The anatomy of a DQG certificate for singlet H₂BB, (8e, 10o)

The model geometry, chosen for the singlet, is planar C2v, with these bond lengths in Å: B1–B2 1.77; B2–H1, B2–H2 1.21. Angle: H1–B2–H2 117°. H is the Coulomb Hamiltonian of 8 electrons in the 10 natural orbitals of a ¹A₁ CASSCF/STO-3G solution, with 2 inner orbitals (2 a₁) kept full. This finite model is defined by its integrals in double precision, and its lower bounds say nothing about the continuum.

Orbitals (C2v labels; main atomic weights):
1 (a₁): σ(B–H); H 1s 51%, B2 2s 35%
2 (b₂): σ(B–H); B2 2p 52%, H 1s 47%
3 (a₁): σ(B1–B2); B2 2p 40%, B1 2p 30%
4 (a₁): on B1; B1 2s 69%, B1 2p 31%
5 (b₁): B1 2pπ
6 (b₂): B1 2p
7 (a₁): σ*(B–B, B–H); B2 2s 51%, H 1s 23%
8 (a₁): σ*(B1–B2); B2 2p 46%, H 1s 25%
9 (b₂): σ*(B–H); H 1s 49%, B2 2p 48%
10 (b₁): B2 2pπ

The determinant Φ with occupations |2222000000⟩ lies at −49.6721 hartree. E is H's lowest singlet eigenvalue, in millihartree (mEh) from there, and −E will be called the correlation energy. Which spin and symmetry blocks of the D, Q and G conditions carry the lower bound, and which squares hold its slack?

Energy bounds are rounded outwards (lower ones down, upper ones up). The gaps and percentages that follow come from the printed numbers, except the channels' shares in Φ and Ψ, which are rounded to add up to 100%.

⟨H⟩ is linear in the one- and two-electron density matrices (the moments), so its minimum under conditions that every state obeys is a lower bound, here certified in interval arithmetic. The minimizing moments are called the optimum. With annihilators a, occupations n = a†a and their total N, ⟨B†B⟩ ≥ 0 for any linear combination B of monomials aa (D), a†a† (Q) or a†a (G). For aaa (T1) or a†aa (T2), the three-electron terms cancel in ⟨B†B + BB†⟩ ≥ 0. T2′ is ⟨B†B + CC†⟩ ≥ 0, where C is of type a†aa and B adds single annihilators to it. The moments are spin-invariant, and obey the sum rules ⟨X(N − 8)⟩ = ⟨XS_z⟩ = 0 for X = 1 or a†a. So the 8 electrons form 10 singlet and 18 triplet pairs, and the 12 holes 21 and 45. The singlet operators are P(p,q) = (a_p↑a_q↓ + a_q↑a_p↓)/√2, P(p,p) = a_p↑a_p↓ and C(p,q) = (a†_p↑a_q↑ + a†_p↓a_q↓)/√2, and the triplets are represented by R(p,q) = a_p↑a_q↑ and M(p,q) = a†_p↑a_q↓. Each condition thus splits into a singlet and a triplet channel, which are matrices with a row for each operator.

Full CI (3,644 ¹A₁ functions) gives a state Ψ with the leading weights |2222000000⟩ 0.879, |2220200000⟩ 0.043, |2220020000⟩ 0.029, |1122001010⟩ 0.0046, |2211100001⟩ 0.0041, |2022000020⟩ 0.0033 and occupations 1.977, 1.975, 1.961, 1.837, 0.103, 0.070, 0.023, 0.020, 0.020, 0.014. Another singlet lies only about 48 mEh higher, so an optimum may resemble a mixture of states more than Ψ. Ψ proves E ≤ −99.390 and is numerically exact, so a lower bound's gap to that is its own slack. DQG gives E ≥ −135.8 in 0.8 s, a gap of 36.41 mEh, or 37% of the correlation energy.

The multipliers found write H − L = Σ w B†B, with L the bound and w ≥ 0 in mEh, up to the sum rules and the spin average. So in Φ the squares add up to −L = 135.8 mEh. These are the largest, with the leading terms of each normalized B (all such details are uncertified).
block | terms of B that annihilate Φ | its other terms | w | ⟨B†B⟩ in Φ | product
Q singlet A₁ | 0.69 P†(4,4) + 0.42 P†(3,4) − 0.32 P†(1,1) + … | 0.19 P†(5,5) + 0.14 P†(6,6) + 0.07 P†(7,8) + 0.04 P†(5,10) − 0.03 P†(10,10) + … | 234 | 0.062 | 14.5
G singlet A₁ | 0.34 C(6,6) − 0.34 C(3,8) + 0.33 C(5,5) + … | 0.38 C(4,4) − 0.25 C(1,1) − 0.20 C(2,2) + 0.08 C(3,3) + … | 1383 | 0.0096 | 13.3
G singlet A₁ | 0.73 C(2,9) + 0.33 C(1,7) − 0.27 C(1,8) + … | −0.22 C(3,3) + 0.13 C(2,2) + 0.13 C(1,1) + 0.09 C(9,2) + 0.08 C(7,1) + … | 610 | 0.020 | 12.2
Q singlet A₁ | 0.69 P†(1,1) + 0.48 P†(2,2) + 0.37 P†(3,3) + … | 0.10 P†(10,10) + 0.09 P†(5,5) + 0.08 P†(6,6) + 0.07 P†(9,9) + 0.07 P†(8,8) + … | 275 | 0.038 | 10.5
That is 37% of the sum.

In Ψ they add up to the gap, and the bound would be exact if every B annihilated Ψ. These are the largest there.
block | terms of B that annihilate Φ | its other terms | w | ⟨B†B⟩ in Ψ | product
G singlet A₁ | 0.34 C(6,6) − 0.34 C(3,8) + 0.33 C(5,5) + … | 0.38 C(4,4) − 0.25 C(1,1) − 0.20 C(2,2) + 0.08 C(3,3) + … | 1383 | 0.0021 | 2.90
G triplet A₁ | 0.66 M(3,4) + 0.35 M(4,4) + 0.33 M(3,7) + … | −0.03 M(7,3) − 0.02 M(8,3) − 0.01 M(7,1) + 0.01 M(8,1) + … | 390 | 0.0043 | 1.68
Q singlet A₁ | 0.69 P†(4,4) + 0.42 P†(3,4) − 0.32 P†(1,1) + … | 0.19 P†(5,5) + 0.14 P†(6,6) + 0.07 P†(7,8) + 0.04 P†(5,10) − 0.03 P†(10,10) + … | 234 | 0.0071 | 1.66
G singlet B₁ | 0.55 C(3,5) + 0.47 C(4,5) + 0.46 C(1,10) + … | 0.11 C(5,4) + 0.10 C(5,3) + 0.08 C(10,1) + 0.07 C(10,4) − 0.06 C(10,3) + … | 239 | 0.0064 | 1.53
That is 21% of the sum.

Each channel's share of those two sums, over all its squares before rounding, and the bound without it:
channel | rows | in Φ | in Ψ | E ≥ without it | factor on the gap
D singlet | 55 | 26% | 16% | −165.0 | ×1.80
D triplet | 45 | < 1% | 7% | −144.6 | ×1.24
Q singlet | 55 | 22% | 14% | −145.0 | ×1.25
Q triplet | 45 | < 1% | < 1% | −135.8 | ×1.00
G singlet | 100 | 40% | 43% | −1232 | ×31.1
G triplet | 100 | 12% | 20% | −153.5 | ×1.49

Without the G singlet, the optimum violates G, for example on orbitals 2 [σ(B–H)], 4 [on B1] and 10 [B2 2pπ]. Take B₁ = n₂↑, B₂ = n₄↓ and B₃ = n₁₀↓.
rounded mean of | Ψ | optimum
B₁†B₁ = n₂↑ | 0.988 | 0.557
B₂†B₂ = n₄↓ | 0.919 | 0.490
B₃†B₃ = n₁₀↓ | 0.007 | 0.411
B₁†B₂ = n₂↑n₄↓ | 0.907 | 0.482
B₁†B₃ = n₂↑n₁₀↓ | 0.007 | 0.003
B₂†B₃ = n₄↓n₁₀↓ | 0.004 | 0.485
For B = B₁ − B₂ + B₃, the last column gives ⟨B†B⟩ = 0.557 + 0.490 + 0.411 − 2×0.482 + 2×0.003 − 2×0.485 = −0.470, against 0.106 in Ψ.

Without the D singlet, the optimum violates D, for example on orbitals 4 [on B1] and 6 [B1 2p]. Take B₁ = a₄↓a₄↑ and B₂ = a₆↓a₆↑.
rounded mean of | Ψ | optimum
B₁†B₁ = n₄↑n₄↓ | 0.914 | 0.568
B₂†B₂ = n₆↑n₆↓ | 0.033 | −0.005
B₁†B₂ = a†₄↑a†₄↓a₆↓a₆↑ | −0.167 | −0.182
The last column's −0.005 for B₂ is already impossible, and the cross term makes it worse. For B = B₁ + 2B₂, ⟨B†B⟩ = 0.568 − 4×0.005 − 4×0.182 = −0.180, against 0.378 in Ψ.

Without the G triplet, the optimum violates G, for example on orbitals 3 [σ(B1–B2)] and 4 [on B1]. Take B₁ = a†₄↑a₄↓ and B₂ = a†₃↑a₄↓.
rounded mean of | Ψ | optimum
B₁†B₁ = (1−n₄↑)n₄↓ = n₄↓ − n₄↑n₄↓ | 0.004 | 0.110
B₂†B₂ = (1−n₃↑)n₄↓ = n₄↓ − n₃↑n₄↓ | 0.015 | 0.014
B₁†B₂ = −n₄↓a†₃↑a₄↑ | −0.004 | −0.077
In the last column the cross term's size exceeds the Cauchy–Schwarz limit √(0.110×0.014) = 0.039. For B = B₁ + 2B₂, ⟨B†B⟩ = 0.110 + 4×0.014 − 4×0.077 = −0.142, against 0.048 in Ψ.

Without the Q singlet, the optimum violates Q, for example on orbitals 4 [on B1] and 5 [B1 2pπ]. Take B₁ = a†₅↑a†₅↓ and B₂ = a†₄↑a†₄↓.
rounded mean of | Ψ | optimum
B₁†B₁ = (1−n₅↑)(1−n₅↓) = 1 − n₅↑ − n₅↓ + n₅↑n₅↓ | 0.945 | 0.770
B₂†B₂ = (1−n₄↑)(1−n₄↓) = 1 − n₄↑ − n₄↓ + n₄↑n₄↓ | 0.077 | 0.044
B₁†B₂ = a₅↓a₅↑a†₄↑a†₄↓ = a†₄↑a†₄↓a₅↓a₅↑ | −0.202 | −0.210
In the last column the cross term's size exceeds the Cauchy–Schwarz limit √(0.770×0.044) = 0.184. For B = B₁ + 3B₂, ⟨B†B⟩ = 0.770 + 9×0.044 − 6×0.210 = −0.094, against 0.426 in Ψ.

Without the D triplet, the optimum violates D, for example on orbitals 5 [B1 2pπ] and 10 [B2 2pπ]. For B = a₁₀↑a₅↑, B†B = n₅↑n₁₀↑ has the mean 0.001 in Ψ, but −0.013 in that optimum.

Dropping a single symmetry block of G gives these lower bounds, and factors on the gap.
symmetry | rows | singlet | triplet
A₁ | 38 | −1213 (×30.6) | −152.3 (×1.45)
A₂ | 12 | −135.9 (×1.00) | −135.8 (×1.00)
B₁ | 20 | −150.9 (×1.41) | −136.2 (×1.01)
B₂ | 30 | −158.4 (×1.62) | −137.4 (×1.04)

Adding three-index channels to DQG, one at a time:
added | rows | E ≥ | gap closed | seconds
T1 doublet | 330 | −119.09 | 46% | 1.8
T1 quartet | 120 | −133.6 | 6.0% | 1
T2′ doublet | 1010 | −100.687 | 96% | 9.7
T2′ quartet | 450 | −115.58 | 56% | 2.2
all four | 1910 | −100.559 | 97% | 12